Local energies for the quantum Fredrickson–Andersen model on a trigonal bipyramid

The bonds ⟨ij⟩ are 1–2, 1–3, 1–4, 1–5, 2–3, 2–4, 2–5, 3–4, 3–5. Each site is 0 or 1 (excited, at energy δ), and at least one is excited. A site flips with amplitude −g times its number of excited neighbours. Enclose the lowest eigenvalue E₀ for
  (a) g = 1; δ = 1 on sites 4, 5 and 3 elsewhere
  (b) g = 3 on sites 4, 5 and 2 elsewhere; δ = 1 on sites 4, 5 and 2 elsewhere

Bounds are rounded outwards (lower ones down, upper ones up). Percentages come from the rounded numbers as printed.

(a) No off-diagonal element is positive, so by Perron–Frobenius some ground state is nonnegative and has every symmetry. Up to the site permutations (1 2 3), (1 2) and (4 5), the amplitudes (with their weights) are ψ₁ on 10000 (3), ψ₂ on 00010 (2), ψ₃ on 11000 (3), ψ₄ on 10010 (6), ψ₅ on 00011 (1), ψ₆ on 11100 (1), ψ₇ on 11010 (6), ψ₈ on 10011 (3), ψ₉ on 11110 (2), ψ₁₀ on 11011 (3), ψ₁₁ on 11111 (1). The weight w counts the configurations that share an amplitude. H is symmetric for the squared norm Σ wψ², and ⟨H⟩ = Σ wψ(Hψ)/Σ wψ². On the amplitudes, H acts as
  (Hψ)₁ = 3ψ₁ − 2ψ₃ − 2ψ₄
  (Hψ)₂ = ψ₂ − 3ψ₄
  (Hψ)₃ = −2ψ₁ + 6ψ₃ − 2ψ₆ − 4ψ₇
  (Hψ)₄ = −ψ₁ − ψ₂ + 4ψ₄ − 4ψ₇ − ψ₈
  (Hψ)₅ = 2ψ₅ − 6ψ₈
  (Hψ)₆ = −6ψ₃ + 9ψ₆ − 6ψ₉
  (Hψ)₇ = −2ψ₃ − 4ψ₄ + 7ψ₇ − 3ψ₉ − 2ψ₁₀
  (Hψ)₈ = −2ψ₄ − 2ψ₅ + 5ψ₈ − 6ψ₁₀
  (Hψ)₉ = −3ψ₆ − 9ψ₇ + 10ψ₉ − 3ψ₁₁
  (Hψ)₁₀ = −4ψ₇ − 6ψ₈ + 8ψ₁₀ − 4ψ₁₁
  (Hψ)₁₁ = −6ψ₉ − 12ψ₁₀ + 11ψ₁₁
The row sums are −1, −2, −2, −3, −4, −3, −4, −5, −5, −6, −7, so E₀ ≥ −7 (Gershgorin).

For any positive ψ, the lowest level is a weighted average of the entry-by-entry ratios Hψ/ψ, as the overlap of ψ with that nonnegative ground state shows. So the least ratio is a lower bound (Barta), while ⟨H⟩ is an upper bound. ψ = (1, 1, 2, 2, 4, 3, 3, 4, 4, 5, 6) gives Hψ = (−5, −5, −8, −10, −16, −9, −13, −22, −14, −20, −18), with ratios of about −5, −5, −4, −5, −4, −3, −4.33, −5.5, −3.5, −4, −3. The least gives E₀ ≥ −11/2 = −5.5, and ⟨H⟩ = (−15 − 10 − 48 − 120 − 64 − 27 − 234 − 264 − 112 − 300 − 108)/(3 + 2 + 12 + 24 + 16 + 9 + 54 + 48 + 32 + 75 + 36) = −1302/311 ≤ −4.1864.

ψ = (4, 4, 6, 7, 14, 8, 9, 14, 11, 15, 16) gives Hψ = (−14, −17, −24, −30, −56, −30, −40, −62, −43, −64, −70), with ratios of about −3.5, −4.25, −4, −4.29, −4, −3.75, −4.44, −4.43, −3.91, −4.27, −4.375. The least gives E₀ ≥ −40/9 ≥ −4.4445, and ⟨H⟩ = (−168 − 136 − 432 − 1260 − 784 − 240 − 2160 − 2604 − 946 − 2880 − 1120)/(48 + 32 + 108 + 294 + 196 + 64 + 486 + 588 + 242 + 675 + 256) ≤ −4.2589.

Hence −4.4445 ≤ E₀ ≤ −4.2589, a gap of 3.5% of the trial energy's depth below the best unsymmetrized configuration (at 1). Numerically (uncertified) E₀ ≈ −4.2643, so the lower bound has 97% of the slack.

(b) Now
  (Hψ)₁ = 2ψ₁ − 4ψ₃ − 6ψ₄
  (Hψ)₂ = ψ₂ − 6ψ₄
  (Hψ)₃ = −4ψ₁ + 4ψ₃ − 4ψ₆ − 12ψ₇
  (Hψ)₄ = −3ψ₁ − 2ψ₂ + 3ψ₄ − 8ψ₇ − 3ψ₈
  (Hψ)₅ = 2ψ₅ − 12ψ₈
  (Hψ)₆ = −12ψ₃ + 6ψ₆ − 18ψ₉
  (Hψ)₇ = −6ψ₃ − 8ψ₄ + 5ψ₇ − 6ψ₉ − 6ψ₁₀
  (Hψ)₈ = −6ψ₄ − 4ψ₅ + 4ψ₈ − 12ψ₁₀
  (Hψ)₉ = −9ψ₆ − 18ψ₇ + 7ψ₉ − 9ψ₁₁
  (Hψ)₁₀ = −12ψ₇ − 12ψ₈ + 6ψ₁₀ − 8ψ₁₁
  (Hψ)₁₁ = −18ψ₉ − 24ψ₁₀ + 8ψ₁₁
The row sums are −8, −5, −16, −13, −10, −24, −21, −18, −29, −26, −34, so E₀ ≥ −34.

ψ = (1, 1, 2, 2, 2, 4, 3, 3, 5, 4, 6) gives Hψ = (−18, −11, −48, −32, −32, −90, −67, −56, −109, −96, −138), with ratios of about −18, −11, −24, −16, −16, −22.5, −22.33, −18.67, −21.8, −24, −23. The least gives E₀ ≥ −24, and ⟨H⟩ = (−54 − 22 − 288 − 384 − 64 − 360 − 1206 − 504 − 1090 − 1152 − 828)/(3 + 2 + 12 + 24 + 4 + 16 + 54 + 27 + 50 + 48 + 36) = −496/23 ≤ −21.5652.

ψ = (2, 2, 5, 4, 3, 10, 7, 6, 12, 10, 15) gives Hψ = (−40, −22, −112, −72, −66, −216, −159, −132, −267, −216, −336), with ratios of about −20, −11, −22.4, −18, −22, −21.6, −22.71, −22, −22.25, −21.6, −22.4. The least gives E₀ ≥ −159/7 ≥ −22.7143, and ⟨H⟩ = (−240 − 88 − 1680 − 1728 − 198 − 2160 − 6678 − 2376 − 6408 − 6480 − 5040)/(12 + 8 + 75 + 96 + 9 + 100 + 294 + 108 + 288 + 300 + 225) ≤ −21.8323.

Hence −22.7143 ≤ E₀ ≤ −21.8323, a gap of 3.9% of the trial energy's depth below the best unsymmetrized configuration (at 1). Numerically E₀ ≈ −21.9212, so the lower bound has 90% of the slack.